Combining N-representability conditions on a budget: 10 electrons in 7 orbitals of glycolic acid with its O1–H6 bond stretched to 1.75 Å

Glycolic acid (C₂H₄O₃, SMILES OCC(=O)O, with its heavy atoms numbered from the left), with its O1–H6 bond stretched from 0.97 to 1.75 Å. Its heavy atoms lie in the xy plane. Bond lengths in Å: O1–C2 1.40. We keep 10 electrons in 7 atom-centred combinations of RHF/6-31G orbitals, and freeze the other 30. They are 1 = sp(O1→C2), 2 = sp(C2→O1), 3 = sp(O1), 4 = p(O4), 5 = pz(O1), 6 = sp(O1→H6), 7 = s(H6).

H = Σ h_pq E_pq + ½ Σ (pq|rs)(E_pq E_rs − δ_qr E_ps), where E_pq = a_p†a_q + b_p†b_q, and a and b annihilate up and down electrons. Our bounds are for this finite model, defined by these rounded integrals, with h_pq = h_qp, (pq|rs) = (qp|rs) = (rs|pq) and all others zero. Repulsion integrals under 6 were replaced by their mean field. All energies are in millihartree.
h11 = −5810, h22 = −3722, h33 = −5623, h44 = −2936, h55 = −5259, h66 = −5388, h77 = −2996, h12 = −459, h13 = −314, h14 = −8, h16 = −118, h17 = −54, h23 = −235, h24 = −16, h26 = −156, h27 = −27, h34 = −4, h36 = −227, h37 = −67, h46 = −7, h47 = −65, h67 = −17
(11|11) = 1029, (11|22) = 524, (11|33) = 731, (11|44) = 206, (11|55) = 769, (11|66) = 767, (11|77) = 286, (22|22) = 770, (22|33) = 373, (22|44) = 224, (22|55) = 416, (22|66) = 414, (22|77) = 225, (33|33) = 873, (33|44) = 182, (33|55) = 728, (33|66) = 704, (33|77) = 282, (44|44) = 749, (44|55) = 197, (44|66) = 217, (44|77) = 283, (55|55) = 765, (55|66) = 695, (55|77) = 287, (66|66) = 805, (66|77) = 334, (77|77) = 698
(12|12) = 15, (13|13) = 71, (15|15) = 69, (16|16) = 69, (23|23) = 12, (25|25) = 7, (26|26) = 7, (35|35) = 120, (36|36) = 99, (56|56) = 47, (67|67) = 7
(11|12) = 6, (11|13) = 84, (11|16) = 21, (11|17) = 14, (11|23) = 7, (11|26) = 7, (11|36) = −6, (11|37) = 7, (11|67) = −25, (22|12) = 30, (22|13) = 48, (22|16) = 18, (22|17) = 7, (22|23) = −51, (22|26) = −9, (22|27) = −11, (22|36) = −11, (33|12) = −22, (33|13) = −32, (33|16) = −44, (33|17) = 12, (33|23) = 42, (33|26) = 8, (33|34) = 6, (33|36) = −20, (33|37) = 7, (33|67) = −22, (44|16) = 12, (44|23) = −7, (44|26) = 9, (44|36) = 12, (44|47) = −15, (55|12) = −6, (55|13) = 33, (55|16) = 7, (55|17) = 9, (55|23) = 20, (55|26) = 10, (55|36) = 19, (55|67) = −18, (66|12) = −7, (66|13) = 17, (66|16) = 32, (66|17) = 7, (66|23) = 20, (66|26) = 17, (66|36) = 62, (66|46) = 7, (66|67) = −16, (77|13) = −12, (77|16) = 9, (77|26) = 15, (77|36) = 41, (77|37) = −14
(12|13) = 11, (13|23) = −14, (13|26) = −6, (13|36) = −37, (15|25) = 6, (15|35) = 47, (15|56) = 15, (16|23) = −7, (16|36) = 31, (25|35) = 12, (26|36) = 11, (35|56) = 28, (36|37) = −8

What is the best lower bound on the energy E of the lowest singlet that we can find, if the conditions that we add to P, Q and G may cost 800 in all? The variational 2-RDM (two-electron reduced density matrix) lower bound, or bootstrap, is a semidefinite program. Its unknowns are the one- and two-body moments (expectation values), and it minimizes ⟨H⟩ under conditions that the true state meets. The moments that it finds, the minimizer, need not be those of any state. They can be taken real, and averaged over spin rotations and the changes of orbitals' signs that leave H unchanged. We start with the sum rules ⟨N⟩ = 10, ⟨E_pq N⟩ = 10⟨E_pq⟩ and ⟨S²⟩ = 0, and with ⟨O†O⟩ ≥ 0 for every O that removes two electrons (the P condition), adds two (Q) or moves one (G).

For orbital 1, say, α1 = a1†a1, β1 = b1†b1, α1′ = 1 − α1, S1 is its spin, and z1 and s1 project on zero and single occupation. A configuration lists the number of electrons in each orbital. The upper bound comes from a trial state, here the lowest singlet eigenvector, at −27437.915. Its main configurations, with their weights rounded down, are 1122211 35.1%, 2022211 21.7%, 1122220 16.2%, 2022220 7.5%, 0222211 6.2%, 0222220 4.0%. Numbers are computed in floating point unless they are called proved. Proved bounds are rounded outwards. Unproved energies and gains can be off by 1 in their last digit, as we round them so that they add up. Working uses the printed numbers, an expectation value given without working uses the unrounded moments, and a 0 may be a small number rounded.

P, Q and G give −27440.505, which leaves a gap of 2.590. We show a few of the moments, rounded, in units of 10⁻⁵. We mostly pick ones that differ a lot from the trial state's, or that a test below depends on.
moment | meaning | trial state | minimizer
z5 | pz(O1) empty | 34 | 85
S1·S6 | spin correlation of sp(O1→C2) and sp(O1→H6) | 1461 | 2379
S1·S7 | spin correlation of sp(O1→C2) and s(H6) | −2212 | −3176
S2·S7 | spin correlation of sp(C2→O1) and s(H6) | 1164 | 2078
S5·S7 | spin correlation of pz(O1) and s(H6) | 0 | −54
E23 | an electron from sp(O1) to sp(C2→O1) | 405 | 466
E15² | a pair from pz(O1) to sp(O1→C2) | −935 | −1477
Against the trial state, the minimizer changes the terms of H that move no electrons by −3.06. Among the others, it saves most on moving a pair from pz(O1) to sp(O1→C2) (−0.37), then an electron from sp(O1) to sp(C2→O1) (−0.33), then a pair from sp(O1→C2) to sp(O1→H6) (−0.25).

Erdahl's T1 condition is ⟨O†O + OO†⟩ ≥ 0 for any sum O of products of three annihilators. The three-body terms cancel. T2 is like T1, but for products of a creator followed by two annihilators. The negative eigenvalues of the whole T1 matrix, over spin orbitals, add up to −3097 in those units, with most weight on products of the orbitals 126 (12%), 177 (8%), 677 (8%) and 112 (8%). Those of T2 add up to −22283, led by 6†17 (4%), 7†26 (4%), 7†12 (4%) and 6†67 (4%).

To find the numbered tests, we scan thousands of simple inequalities at the minimizer, and pick a few that it breaks, favouring short ones with a large estimated gain.

(1) The spin of s(H6) can couple to pz(O1) only while that holds one electron, and S5·S7 is −¾ in a singlet and ¼ in a triplet. So S5·S7 ≥ −¾ s5.
⟨¾ s5 + S5·S7⟩ = ¾(38) + (−54) = −25.5, which is impossible. The trial state gives 0.

(2) W = S5·S7 − S1·S5 vanishes unless pz(O1) has an unpaired electron. If only orbital 7 has one too, W ≥ −¾, and if only 1 has, W ≥ −¼. If both have, W is 0 in the quartet and ±½√3 in the doublets. So, rounding down, W ≥ −⅞ s5.
⟨⅞ s5 + S5·S7 − S1·S5⟩ = ⅞(38) + (−54) − 18 ≈ −39, which is impossible. The trial state gives 0.

(3) This tests the amplitude for moving an electron from sp(O1→C2) to s(H6) with the T2 operators u = b5†a5a7 and v = b5†a1a5, writing (u,v) for ⟨u†v + vu†⟩.
(u,u) = ⟨α5β5′α7 + α5′β5α7′⟩ = ⟨α5′ − α5′β5′ − α5′α7 + β5′α7⟩ = 104 − 85 − 74 + 38 = −17, which is already impossible
(v,v) = ⟨α1α5β5′ + α1′α5′β5⟩ = ⟨α5′ − α1α5′ + α1β5′ − α5′β5′⟩ = 104 − 69 + 82 − 85 = 32
(u,v) = ⟨a7†a1α5′ − a7†a1β5′⟩ = 3 − 9 = −6
For O = 6u + v, (O,O) = 36(−17) + 32 + 12(−6) = −652, which is impossible. The trial state gives 0.

Three sets in braces give the orbitals for each of O's three factors. Doublet or quartet limits O to that spin. We can ask that a few orbitals have a positive reduced density matrix, with only the electron numbers and spins that the other orbitals can complete. Its higher moments are new unknowns, shared with any other condition on those orbitals.
A condition's cost is its number of Lagrange multipliers: one for an equation or inequality, and r(r + 1)/2 for each spin block with r rows, which makes 3724 for P, Q and G. Its least eigenvalue is that of its matrix at the current minimizer, in the moments' units, with a row for each distinct product of operators. Its gain is the rise in the bound when we add it and solve again. A density matrix has a row for each allowed state. Higher moments are chosen to make the least eigenvalue as large as possible, even where kept conditions share them.
These are the candidates, each tried on its own. Some come from the tests. The others are of types drawn at random, with any orbitals picked from many choices for a large estimated gain, at this minimizer or at the one with another candidate added.
condition | cost | least eigenvalue | gain
(a) (1) alone | 1 | – | 0.019
(b) density matrix of {1,5,7} | 91 | −2.4 | 0.031
(c) density matrix of {1,2,6} | 91 | −26 | 0.562
(d) density matrices of {1,2,7}, {2,5,7} and {4,5,7} | 273 | −15 | 0.465
(e) T2 on {4,6,7}†{1,2}{1,2,7} | 345 | −193 | 0.293
(f) doublet T1 on {1,2}{2,4,6,7}{2,4,6,7} | 406 | −184 | 0.305
(g) T2 on {2,4,6,7}†{2}{1,2,6,7} | 484 | −179 | 0.357
(h) T1 on {1,3}{1,2,3,7}{2,3,6,7} | 510 | −182 | 0.297

Do the gains add? We try some pairs.
conditions | cost | sum of their gains | gain together
(a) and (b) | 92 | 0.050 | 0.031
(a) and (c) | 92 | 0.581 | 0.587
(a) and (d) | 274 | 0.484 | 0.465
(a) and (g) | 485 | 0.376 | 0.405
(a) and (h) | 511 | 0.316 | 0.367
(b) and (e) | 436 | 0.324 | 0.317
(c) and (d) | 364 | 1.027 | 0.703
(c) and (g) | 575 | 0.919 | 0.566
(c) and (h) | 601 | 0.859 | 0.627
(d) and (e) | 618 | 0.758 | 0.519
(d) and (h) | 783 | 0.762 | 0.597
(f) and (g) | 890 | 0.662 | 0.470
Of these pairs, (c) and (g) overlap most, by 0.353. (a) and (h) help each other most, by 0.051.

These are all the combinations that fit the budget and leave no room for another candidate.
conditions | cost | sum of their gains | gain together
(a), (b), (c) and (d) | 456 | 1.077 | 0.708
(a), (b), (c) and (e) | 528 | 0.905 | 0.685
(a), (b), (c) and (f) | 589 | 0.917 | 0.759
(a), (b), (c) and (g) | 667 | 0.969 | 0.601
(a), (b), (c) and (h) | 693 | 0.909 | 0.687
(a), (b), (d) and (e) | 710 | 0.808 | 0.525
(a), (b), (d) and (f) | 771 | 0.820 | 0.606
(a), (c), (d) and (e) | 710 | 1.339 | 0.738
(a), (c), (d) and (f) | 771 | 1.351 | 0.815
(a), (d) and (g) | 758 | 0.841 | 0.563
(a), (d) and (h) | 784 | 0.781 | 0.597
(a), (e) and (f) | 752 | 0.617 | 0.424
(b), (c), (d) and (e) | 800 | 1.351 | 0.743
We keep (a), (c), (d) and (f). Adding up the separate gains would have left it tied with a worse combination.

The gap is now 1.775. What is still wrong with the minimizer? The unit is now 10⁻⁴.
moment | meaning | trial state | minimizer
S1·S6 | spin correlation of sp(O1→C2) and sp(O1→H6) | 146 | 161
S1·S7 | spin correlation of sp(O1→C2) and s(H6) | −221 | −239
S3·S7 | spin correlation of sp(O1) and s(H6) | −13 | −22
E23 | an electron from sp(O1) to sp(C2→O1) | 41 | 71
E73 | an electron from sp(O1) to s(H6) | −109 | −91
Against the trial state, the minimizer changes the terms of H that move no electrons by −0.92. Among the others, it saves most on moving an electron from sp(O1) to sp(C2→O1) (−0.98).

The negative eigenvalues of T1 add up to −123, led by 677 (13%), 122 (8%), 177 (8%) and 126 (7%). Those of T2 add up to −1114, led by 7†26 (4%), 6†17 (4%), 7†12 (4%) and 6†67 (3%).

T2′ extends T2 by letting each of its two squares add its own single annihilators, on any of the same orbitals, to O.
Leaving out each addition in turn would lose 0.000, 0.219, 0.065 and 0.112. So (1) could now be dropped. For comparison, P, Q and G would leave 1.338 with all of T1 at a cost of 6958, or 0.065 with all of T2′ at a cost of 74781.

For the conditions that we kept, the Lagrange multipliers write H as a constant plus terms with nonnegative expectation values (a sum-of-squares certificate, too long to print). Rounding them and the trial state, checking in exact arithmetic and rounding the result outwards proves −27439.691 ≤ E ≤ −27437.915.
Evaluating the certificate in the trial state shows where the remaining gap is, rounded so as to add up: 0.120 in P, 0.432 in Q, 0.886 in G, 0.104 in the density matrix of {1,2,6}, 0.088 in the density matrices of {1,2,7}, {2,5,7} and {4,5,7} and 0.145 in doublet T1 on {1,2}{2,4,6,7}{2,4,6,7}. The other condition has under 0.001.